Ten quantum particles joined as a tree with four leaves: bounds from springs

Ten distinguishable particles of mass 1, except that number 7 has mass 2, move in the two-dimensional continuum at zero total momentum. They are bonded along 1–2, 1–3, 2–6, 2–9, 3–4, 3–5, 6–7, 7–8, 9–10, and H = Σpᵢ²/2mᵢ + Σ_bonds v(r), with ħ = 1. Bound the ground-state energy E for v = ln r and v = r⁶.

Bounds are rounded outwards (lower ones down, upper ones up), and the constants in their formulas in the safe direction. Percentages come from the printed numbers.

If the kinetic energy is at least Σap², with each p conjugate to its bond, then E is at least the sum of the lowest levels e(a) of ap² + v. The naive split divides each particle's 1/2m equally among its bonds. Any springs kr²/2 on the bonds give a split that wastes nothing: if their ground state has ⟨r²⟩ = D on a bond, then a = kD²/2 and p = Σₗ⟨rₗ·r⟩pₗ/⟨r²⟩ (optimized Hall–Post). In the tables D, a and e are rounded down in turn, and sums count each bond of a row. For k = 1 the normal modes' z = ω² solve (z − 1)²(2z⁷ − 30z⁶ + 176z⁵ − 511z⁴ + 762z³ − 539z² + 140z − 11) = 0, and are 0.142, 0.272, 1, 1, 1.50, 2.12, 2.54, 3.90, 4.53, so Σω = ΣD ≈ 11.3.
bonds | naive a | D | a
1–2 | 1/4 + 1/6 = 5/12 | 1.23088 | 0.75753
1–3 | 1/4 + 1/6 = 5/12 | 1.24270 | 0.77215
2–6 | 1/6 + 1/4 = 5/12 | 1.22752 | 0.75340
2–9 | 1/6 + 1/4 = 5/12 | 1.25102 | 0.78252
3–4, 3–5 | 1/6 + 1/2 = 2/3 | 1.32775 | 0.88146
6–7 | 1/4 + 1/8 = 3/8 | 1.10995 | 0.61599
7–8 | 1/8 + 1/2 = 5/8 | 1.20264 | 0.72317
9–10 | 1/4 + 1/2 = 3/4 | 1.35445 | 0.91726

For v = ln r, scaling gives e(a) ≥ 0.526508 + (ln a)/2. The best springs obey k ∝ 1/D, solved by iteration (0.09 s) and rounded.
bond | naive e | e at k = 1 | tuned k | D | a | e
1–2 | 0.0887 | 0.38766 | 0.83 | 1.35313 | 0.75984 | 0.38918
1–3 | 0.0887 | 0.39721 | 0.81 | 1.38512 | 0.77701 | 0.40035
2–6 | 0.0887 | 0.38492 | 0.84 | 1.33236 | 0.74557 | 0.37970
2–9 | 0.0887 | 0.40389 | 0.8 | 1.40092 | 0.78503 | 0.40549
3–4 (×2) | 0.3237 | 0.46342 | 0.72 | 1.56119 | 0.87743 | 0.46112
6–7 | 0.0360 | 0.28424 | 1 | 1.12090 | 0.62820 | 0.29405
7–8 | 0.2915 | 0.36445 | 0.87 | 1.28772 | 0.72132 | 0.36317
9–10 | 0.3826 | 0.48332 | 0.69 | 1.62378 | 0.90964 | 0.47915
Summing over bonds gives E ≥ 1.7123 (naive), 3.63253 (k = 1) and 3.63333 (tuned k). Parabolas α + 0.795 kr²/2 that touch v lie above it, so envelope theory gives Σα + Σω ≤ −2.4867 + 10.0948 × √0.795, and E ≤ 6.5142. A Gaussian with variances sD has ⟨H⟩ ≤ 2.5237/s + 4.5 ln s + 2.0192, so E ≤ 3.9167 at s = 0.561. Write it as exp(−ρ²/4s). Any function of this hyperradius ρ sees at most −0.56083∇² + 9 ln ρ − 10.732 in 18 dimensions, the operator that reproduces those terms, so E ≤ 3.8761. On a tree, a product of two-body ground states has no cross terms, so E ≤ 7 e(1) + 2 e(3/4) ≤ 4.4509, as e(1) ≤ 0.526509.
Thus 3.63333 ≤ E ≤ 3.8761. Relative to ⟨T⟩ = 4.5, the three splits fall short by 48%, 5.4% and 5.4%, and the envelope misses by 59%. Tuning the springs closes under 1% of the gap left at k = 1.

For v = r⁶, scaling gives e(a) ≥ 2.60938 a^(3/4). The best springs obey k ∝ D², solved by iteration (0.1 s) and rounded.
bond | naive e | e at k = 1 | tuned k | D | a | e
1–2 | 1.353 | 2.1187 | 0.91 | 1.28996 | 0.75711 | 2.1179
1–3 | 1.353 | 2.1493 | 0.91 | 1.29932 | 0.76814 | 2.1410
2–6 | 1.353 | 2.1101 | 0.91 | 1.29206 | 0.75958 | 2.1230
2–9 | 1.353 | 2.1709 | 0.92 | 1.30240 | 0.78027 | 2.1663
3–4 (×2) | 1.925 | 2.3737 | 0.98 | 1.34304 | 0.88384 | 2.3785
6–7 | 1.250 | 1.8143 | 0.81 | 1.22485 | 0.60760 | 1.7957
7–8 | 1.834 | 2.0462 | 0.89 | 1.27588 | 0.72440 | 2.0489
9–10 | 2.102 | 2.4457 | 1 | 1.35743 | 0.92130 | 2.4537
Summing over bonds gives E ≥ 14.448 (naive), 19.6026 (k = 1) and 19.6035 (tuned k). Parabolas α + 3.32 kr²/2 that touch v lie below it, so envelope theory gives Σα + Σω ≥ −6.583 + 10.847 × √3.32, and E ≥ 13.181. A Gaussian with variances sD has ⟨H⟩ ≤ 2.7120/s + 958.43 s³, so E ≤ 20.634 at s = 0.175. Functions of its hyperradius see at most −0.60267∇² + 0.12102 ρ⁶ in 18 dimensions, so E ≤ 20.385. On a tree, a product of two-body ground states has no cross terms, so E ≤ 7 e(1) + 2 e(3/4) ≤ 22.472, as e(1) ≤ 2.60939.
Thus 19.6035 ≤ E ≤ 20.385. Relative to the best upper bound, the three splits fall short by 29%, 3.8% and 3.8%, and the envelope misses by 35%. Tuning the springs closes under 1% of the gap left at k = 1.